Casimir inequalities for a spin-½ Heisenberg strip with four sites, one pentagon and one hexagon per cell

Each cell n ∈ ℤ has spins aₙ, bₙ, cₙ and dₙ of length ½ (ħ = 1), and

H = Σₙ [2 (aₙ·bₙ + bₙ·bₙ₊₁) − aₙ·dₙ − cₙ·aₙ₊₁ − cₙ·cₙ₊₁ − dₙ·cₙ₊₁].

Bound the ground-state energy per cell, e, in exact rationals by adding angular momenta.

Bounds and percentage ranges are rounded outwards (lower ends down, upper ends up). The gap and percentages come from the printed bounds.

Averaged over n, let x = ⟨aₙ·bₙ⟩, y = ⟨aₙ·dₙ⟩, z = ⟨bₙ·bₙ₊₁⟩, u = ⟨cₙ·aₙ₊₁⟩, v = ⟨cₙ·cₙ₊₁⟩ and w = ⟨dₙ·cₙ₊₁⟩, so that e = 2x − y + 2z − u − v − w. A block here is two groups of spins, with one coupling inside each and one between them. The pairs in a group of total length A add up to [A(A + 1) − Σs(s + 1)]/2, and groups of lengths A ≥ B have a scalar product in [−B(A + 1), AB]. A block's lowest level is a linear inequality on the means, and a linear program combines these.

Single bonds give x ≥ −3/4, y ≤ 1/4, z ≥ −3/4, u ≤ 1/4, v ≤ 1/4 and w ≤ 1/4, so e ≥ −3/2 − 1/4 − 3/2 − 1/4 − 1/4 − 1/4 = −4.

Blocks of three spins:
- b₂·(b₁ + a₂) ≥ −½×(1 + 1), so x + z ≥ −1 (the last optimum had −3/2).
Then e = 2(x + z) − y − u − v − w ≥ −2 − 1/4 − 1/4 − 1/4 − 1/4 = −3. An optimal point is x = −3/4, y = 1/4, z = −1/4, u = 1/4, v = 1/4, w = 1/4. Such blocks of four, five or six gain nothing in x, y, z, u, v and w alone.

Bring in the uncoupled p = ⟨bₙ·cₙ⟩, q = ⟨aₙ·cₙ⟩ and r = ⟨bₙ·aₙ₊₁⟩, which must cancel in the end:
- b₂·(b₁ + a₂ + b₃) ≥ −½×(3/2 + 1), so x + 2z ≥ −5/4.
- (b₁ + a₂ + b₂)² ≥ 3/4 (spin ½ or more) puts its three pairs' sum at or above (3/4 − 3×3/4)/2, so x + z + r ≥ −3/4.
- With a₁ + b₁ of length 0 or 1, −2 c₁·(a₁ + b₁) + a₁·b₁ is at least 0 − 3/4 = −3/4 or −1 + 1/4 = −3/4, so x − 2p − 2q ≥ −3/4.
- With a₂ + c₂ of length 0 or 1, −2 c₁·(a₂ + c₂) + a₂·c₂ is at least 0 − 3/4 = −3/4 or −1 + 1/4 = −3/4, so −2u − 2v + q ≥ −3/4.
- With b₁ + c₁ of length 0 or 1, −2 a₂·(b₁ + c₁) + b₁·c₁ is at least 0 − 3/4 = −3/4 or −1 + 1/4 = −3/4, so −2u + p − 2r ≥ −3/4.
Then e = (5/4)(x + z) + (1/8)(x + 2z) + (1/2)(x + z + r) + (1/8)(x − 2p − 2q) − y + (1/4)(−2u − 2v + q) + (1/4)(−2u + p − 2r) − (1/2)v − w ≥ −5/4 − 5/32 − 3/8 − 3/32 − 1/4 − 3/16 − 3/16 − 1/8 − 1/4 = −23/8 = −2.875. An optimal point is x = −3/4, y = 1/4, z = −1/4, u = 1/8, v = 1/4, w = 1/4, p = 0, q = 0, r = 1/4.

Bring in the uncoupled t = ⟨aₙ·cₙ₊₁⟩, which must cancel in the end:
- With a₁ + c₂ of length 0 or 1, −2 d₁·(a₁ + c₂) + a₁·c₂ is at least 0 − 3/4 = −3/4 or −1 + 1/4 = −3/4, so −2y − 2w + t ≥ −3/4.
- With a₁ + c₁ of length 0 or 1, −2 c₂·(a₁ + c₁) + a₁·c₁ is at least 0 − 3/4 = −3/4 or −1 + 1/4 = −3/4, so −2v + q − 2t ≥ −3/4.
Then e = (7/8)(x + z) + (3/16)(x + 2z) + (3/4)(x + z + r) + (3/16)(x − 2p − 2q) + (1/2)(−2y − 2w + t) + (1/8)(−2u − 2v + q) + (3/8)(−2u + p − 2r) − (1/4)v + (1/4)(−2v + q − 2t) ≥ −7/8 − 15/64 − 9/16 − 9/64 − 3/8 − 3/32 − 9/32 − 1/16 − 3/16 = −45/16 = −2.8125. An optimal point is x = −3/4, y = 3/16, z = −1/4, u = 1/8, v = 1/4, w = 1/4, p = 0, q = 0, r = 1/4, t = 1/8.

All two-group blocks of up to six among nine consecutive spins (ordered a₁, b₁, c₁, d₁, a₂, …), with 32 unknowns, give e ≥ −2.7748 from 26 inequalities, a separate certificate that is not printed. The uncoupled p, q, r and t were picked with hindsight, by trying subsets of the means in this program's certificate.

From above, take products of blocks in which two groups at full length are coupled to their least total spin. The projection theorem gives the moments, and a bond between blocks has their product. Periods of 1 and 2 cells were searched.
- Single spins, repeated every two cells: point a₁, d₁, b₂, c₂ up and b₁, c₁, a₂, d₂ down. Then x = −1/4, y = 1/4, z = −1/4, u = 1/4, v = −1/4 and w = 1/4, so e ≤ −3/2 = −1.5.
- Pairs, repeated every cell: couple a₁ with b₁ to a singlet, so that ⟨a₁·b₁⟩ = −3/4; point c₁, d₁ up. Then x = −3/4, y = 0, z = 0, u = 0, v = 1/4 and w = 1/4, so e ≤ −2.
- Up to five spins: nothing lower was found.

Numerically, locally translation-invariant density matrices on 11 spins certify e ≥ −2.422 (1 s for the best cluster tried), and a matrix-product state of bond dimension 32 certifies e ≤ −2.369 (2 s). The gap between the rational bounds −2.7748 (from all two-group blocks) and −2 is 0.775, about 33% of |e| ≈ 2.369. By the numerical bounds, the rational lower bound's own error is 45 to 53% of that gap.

The matrix-product state has x = −0.5630, y = 0.1640, z = −0.2463, u = 0.1230, v = 0.2279, w = 0.2363, p = 0.0068, q = 0.0206, r = 0.1587 and t = 0.0933 (uncertified). Its excess over −45/16 is the sum of each inequality's slack times its multiplier:

inequality | slack | multiplier | product
x + z ≥ −1 | 0.1907 | 7/8 | 0.1669
x + 2z ≥ −5/4 | 0.1944 | 3/16 | 0.0365
x + z + r ≥ −3/4 | 0.0994 | 3/4 | 0.0746
x − 2p − 2q ≥ −3/4 | 0.1322 | 3/16 | 0.0248
−2y − 2w + t ≥ −3/4 | 0.0427 | 1/2 | 0.0214
−2u − 2v + q ≥ −3/4 | 0.0688 | 1/8 | 0.0086
−2u + p − 2r ≥ −3/4 | 0.1934 | 3/8 | 0.0725
v ≤ 1/4 | 0.0221 | 1/4 | 0.0055
−2v + q − 2t ≥ −3/4 | 0.1282 | 1/4 | 0.0321

These products, from the rounded means, add up to 0.4429.